The ground-state spin of Fe₁₇ as a 17-site fragment of the kagome lattice

Sites 1, 3, 6, 7, 8, 10, 11, 12, 15, 17 are Fe²⁺ (s = 2); sites 2, 4, 5, 9, 13, 14, 16 are Fe³⁺ (s = 5/2). H = Σ J Sᵢ·Sⱼ over 22 bonds (model values, cm⁻¹):
J = 20 on 2–4, 3–4, 7–9, 9–11, 14–15, 14–16
J = 10 on 1–2, 2–5, 4–5, 4–7, 5–6, 5–8, 10–13, 11–14, 12–13, 13–14, 13–16, 16–17
J = 6 on 3–7, 6–8, 10–12, 11–15
Without diagonalizing, which total spin from 1/2 to 75/2 has the least energy E(S)? M is the total Sᶻ.

Bounds are rounded outwards (lower ones down, upper ones up). Differences and the percentage come from the printed bounds.

Lieb–Mattis fails on the loop 2–4–5–2, with its 3 antiferromagnetic bonds. A best collinear state turns 2, 3, 5, 7, 10, 11, 12, 15, 16 down and frustrates 2–5, 3–7, 6–8, 10–12, 11–15, 13–14, for an energy −1396 + 2×221 = −954 and |M| = 3/2. Others tie with it at |M| = 9/2. A matrix-product state certifies E(7/2) ≤ −1184.3. Any sector with a lower bound above that is out.

Split H − 30M into solvable pieces, whose minima add up to a lower bound. S(A) sums the spins on the sites A, and a ⊗ b → c gives the sizes of two spins and of their sum. M′ is a piece's own M:
  10 S₁·S₂ − 25M′ is least at 2 ⊗ 5/2 → 3/2: 10×(−5.5) − 25×(3/2) = −92.5; likewise S₁₆·S₁₇
  4 S₃·S₄ − 10M′ is least at 2 ⊗ 5/2 → 3/2: 4×(−5.5) − 10×(3/2) = −37; likewise S₁₄·S₁₅
  10 S₇·S₉ − 15M′ is least at 2 ⊗ 5/2 → 1/2: 10×(−7) − 15×(1/2) = −77.5; likewise S₉·S₁₁
  6 S₄·S(2,3) − 5M′ is least at 5/2 ⊗ 9/2 → 2: 6×(−13.75) − 5×2 = −92.5; likewise S₁₄·S(15,16)
  4 S₄·S(2,3,7) is least at 5/2 ⊗ 13/2 → 4: 4×(−18.75) = −75; likewise S₁₄·S(11,15,16)
  4 S₅·S(6,8) − 14M′ is least at 5/2 ⊗ 4 → 5/2: 4×(−10) − 14×(5/2) = −75; likewise S₁₃·S(10,12)
  10 S₉·S(7,11) is least at 5/2 ⊗ 4 → 3/2: 10×(−12.5) = −125
  5 S(2,4,5)² is least at spin 1/2: 5×0.75 = 3.75; likewise S(13,14,16)²
  3 S(3,4,7)² − 15M′ is least at spin 3/2: 3×3.75 − 15×(3/2) = −11.25; likewise S(11,14,15)²
  3 S(5,6,8)² − 16M′ is least at spin 5/2: 3×8.75 − 16×(5/2) = −13.75; likewise S(10,12,13)²
Bonds in several pieces get their full J: 10 + 6 + 4 = 20 on 2–4; 2×6 + 2×4 = 20 on 3–4; 6 + 4 = 10 on 4–7, 5–6; 2×10 = 20 on 7–9 (and bonds equivalent by symmetry). The pieces' fields total 25 on 1, 17; 25 + 5 = 30 on 2, 16; 15 + 10 + 5 = 30 on 3, 4, 14, 15; 16 + 14 = 30 on 5, 6, 8, 10, 12, 13; 2×15 = 30 on 7, 9, 11. The field missing on single spins costs at most 2×5×2 = 20. Subtract the squares' s(s+1) terms, 511.5. The sum is −2×92.5 − 2×37 − 2×77.5 − 2×92.5 − 2×75 − 2×75 − 125 + 2×3.75 − 2×11.25 − 2×13.75 − 20 − 511.5 = −1598, so at M = S, E(S) ≥ −1598 + 30S. That reaches −1184.3 at S ≈ 13.79, and excludes S ≥ 29/2.

A moment bound minimizes ⟨H⟩ requiring only ⟨O†O⟩ ≥ 0 for spin polynomials O of a given degree, and that S² acts as S(S+1) in the moments used. Optimality adds two facts about a sector's lowest state: ⟨[H, Sᵢ·Sⱼ×Sₖ]⟩ = 0, and ⟨[O, [H, O]]⟩ ≥ 0 for O = Σ c Sᵢ·Sⱼ. Certified bounds on E(S) (costs are for S = 7/2), with a dash where one wasn't run:
S | multiplets | degree 1 (57 moments, <0.1 s) ≥ | degree 2 (3091, 15 s) ≥ | + optimality (3091, 19 s) ≥ | trial ≤
1/2 | 4.0×10⁹ | −1409.1 | −1197.4 | −1195.2 | −1184.1
3/2 | 7.7×10⁹ | −1409.1 | −1197.4 | −1195.5 | −1184.3
5/2 | 1.1×10¹⁰ | −1409.1 | −1197.4 | −1195.5 | −1184.2
7/2 | 1.3×10¹⁰ | −1409.1 | −1197.1 | −1195.1 | −1184.3
9/2 | 1.5×10¹⁰ | −1408.5 | −1195.3 | −1193.2 | −1183.7
11/2 | 1.6×10¹⁰ | −1404.7 | −1188.7 | −1186.4 | −1174.7
13/2 | 1.6×10¹⁰ | −1397.6 | −1178.5 | – | –
15/2 | 1.5×10¹⁰ | −1387.3 | −1165.3 | – | –
17/2 | 1.4×10¹⁰ | −1373.9 | −1149.1 | – | –
19/2 | 1.2×10¹⁰ | −1357.6 | −1130.0 | – | –
21/2 | 1.1×10¹⁰ | −1338.3 | −1107.8 | – | –
23/2 | 8.8×10⁹ | −1316.6 | −1082.4 | – | –
25/2 | 7.0×10⁹ | −1292.4 | −1053.7 | – | –
27/2 | 5.4×10⁹ | −1265.6 | −1021.5 | – | –
The spins not listed are already excluded.

Degree 1 removes none; degree 2 removes S = 13/2 to 27/2; optimality removes none. E(7/2) is enclosed to 10.8 cm⁻¹ (0.91% of 1184.3). The bounds don't decide among S = 1/2 to 11/2. The trial energy for S = 3/2 is level with that for 7/2 to within rounding, and E(3/2) is enclosed to 11.2.

Uncertified mean ⟨Sᶻᵢ⟩ at M = S = 7/2 in the last relaxation (trial state in brackets): −0.94 (−0.93) on {1,17}, 1.23 (1.16) on {2,16}, 0.61 (0.51) on {3,15}, −0.65 (−0.57) on {4,14}, −1.33 (−1.41) on {5,13}, 1.26 (1.38) on {6,8,10,12}, 0.63 (0.50) on {7,11}, −0.65 (−0.54) on {9}. Over all sites they add up to M, apart from rounding.